Lower bounds from spin-reflection positivity for a 15-site piece of the square lattice in the attractive Hubbard model

The sites, with one orbital each, lie on a square grid:

             1   2
 3   4   5   6   7
 8       9  10  11
12  13  14
    15

The 18 nearest-neighbour bonds are 1–2, 3–4–5–6–7, 9–10–11, 12–13–14, 1–6, 2–7, 3–8, 5–9, 6–10, 7–11, 8–12, 9–14 and 13–15. The Hamiltonian is H = −t Σ hᵢⱼ + U Σ nᵢ↑nᵢ↓, where hᵢⱼ = Σσ (c†ᵢσ cⱼσ + h.c.) hops along a bond. Here t = 1 and U = −6, so energies are in units of t.

E(N) is the lowest energy of this finite lattice model with N electrons. We certify E(6) and its even neighbours.

Bounds are rounded outwards (lower ones down, upper ones up), unless marked ≈. Differences and percentages come from the printed numbers, and errors marked < are rounded up.

Every multiplet of 6 electrons has a state with three of each spin. Its amplitudes form a 455×455 matrix W, indexed by the up and down occupations a and b. H acts as L(W) = TW + WT + D∘W, where T is the one-body operator for three spinless fermions, ∘ multiplies entries and D(a, b) = −6a·b. So D is minus a Gram matrix.

Replacing a Hermitian W by |W| can't raise that term and changes no other, so some lowest state has W₀ ⪰ 0 (Lieb). If W ≻ 0 and L(W) ⪰ eW, then E(6) tr(W₀W) = tr(W₀L(W)) ≥ e tr(W₀W). This matrix form of Barta's bound needs only 455×455 factorizations for 207,025 amplitudes. The one-electron levels are ±2.761, ±2.029, ±1.579, ±1.539, ±1, ±0.490, ±0.397 and 0. W = 1 has L(W) = 2T − 18, so the lowest three give e ≈ 2×(−6.369) − 18 = −30.738. The best determinant found gives −21.26734 and a converged Lanczos vector −22.45487. Errors below are measured from the latter, as shares of the correlation energy between the two, 1.18753.

The matrix exp(−βT) is a number-projected BCS state, and multiplying its entries by exp(−gD), a Gutzwiller factor, keeps it positive. With tr W² = 1 and δ = 10⁻⁷ added to the diagonal, the largest e and the Rayleigh quotient bracket E(6) (a dash is below −100):

β | g = 0 | g = 0.05 | g = 0.1 | g = 0.2 | g = 0.3
0.15 | [−26.3, −20.7] | [−27.2, −20.2] | [−28.0, −19.7] | [−29.1, −19.0] | [−29.8, −18.5]
0.3 | [−26.0, −21.80] | [−24.7, −21.50] | [−25.8, −20.9] | [−27.7, −19.9] | [−28.9, −19.1]
0.4 | [−40, −21.81] | [−23.6, −21.89] | [−24.7, −21.51] | [−26.8, −20.3] | [−28.3, −19.4]
0.7 | [–, −20.7] | [−38, −21.83] | [−23.7, −22.15] | [−25.0, −21.3] | [−27.0, −20.1]
1.5 | [–, −18.4] | [−57, −20.3] | [−33, −21.60] | [−25.6, −22.00] | [−25.8, −20.9]
3 | [–, −17.5] | [−67, −19.4] | [−42, −20.8] | [−31.0, −21.86] | [−28.7, −21.0]

The best lower bound here, at β = 0.4 and g = 0.05, errs by 96%, and the best upper bound, at β = 0.7 and g = 0.1, by 26%. Lanczos vectors grown from W = 1 needn't be positive, so δ is tuned for their lower bounds.

steps | least eigenvalue of W | δ | E(6) ≥ | error | E(6) ≤ | error
4 | −0.006 | 0.03 | −24.19 | 146% | −21.916 | 45%
8 | −0.008 | 0.03 | −25.42 | 250% | −22.330 | 11%
12 | −0.009 | 0.1 | −26.56 | 346% | −22.421 | 2.9%
16 | −7×10⁻⁴ | 0.01 | −25.63 | 267% | −22.4453 | 0.81%
24 | −8×10⁻⁴ | 0.003 | −25.61 | 266% | −22.4536 | 0.11%
32 | 10⁻⁵ | 0.001 | −23.61 | 97% | −22.45474 | 0.011%
48 | 10⁻⁵ | 3×10⁻⁵ | −22.60 | 12% | −22.45487 | <0.0009%

After 136 Lanczos steps, W's eigenvalues begin 0.488, 0.322, 0.246, 0.232 and 0.203. With δ = 10⁻⁹ it proves −22.45488 ≤ E(6) ≤ −22.45487, in 2.3 s. Other sectors go the same way.

N | size of W | free electrons | E(N) ≥ | E(N) ≤ | E(N) − E(N − 2)
2 | 15 | −5.522 | −7.9437 | −7.9436 | –
4 | 105 | −9.580 | −15.2790 | −15.2789 | [−7.3354, −7.3352]
6 | 455 | −12.738 | −22.4549 | −22.4548 | [−7.1760, −7.1758]
8 | 1365 | −15.816 | −29.4434 | −29.4433 | [−6.9886, −6.9884]

So at N = 6 the next pair costs 0.1872 to 0.1876 more than the last, against 0.080 for free electrons.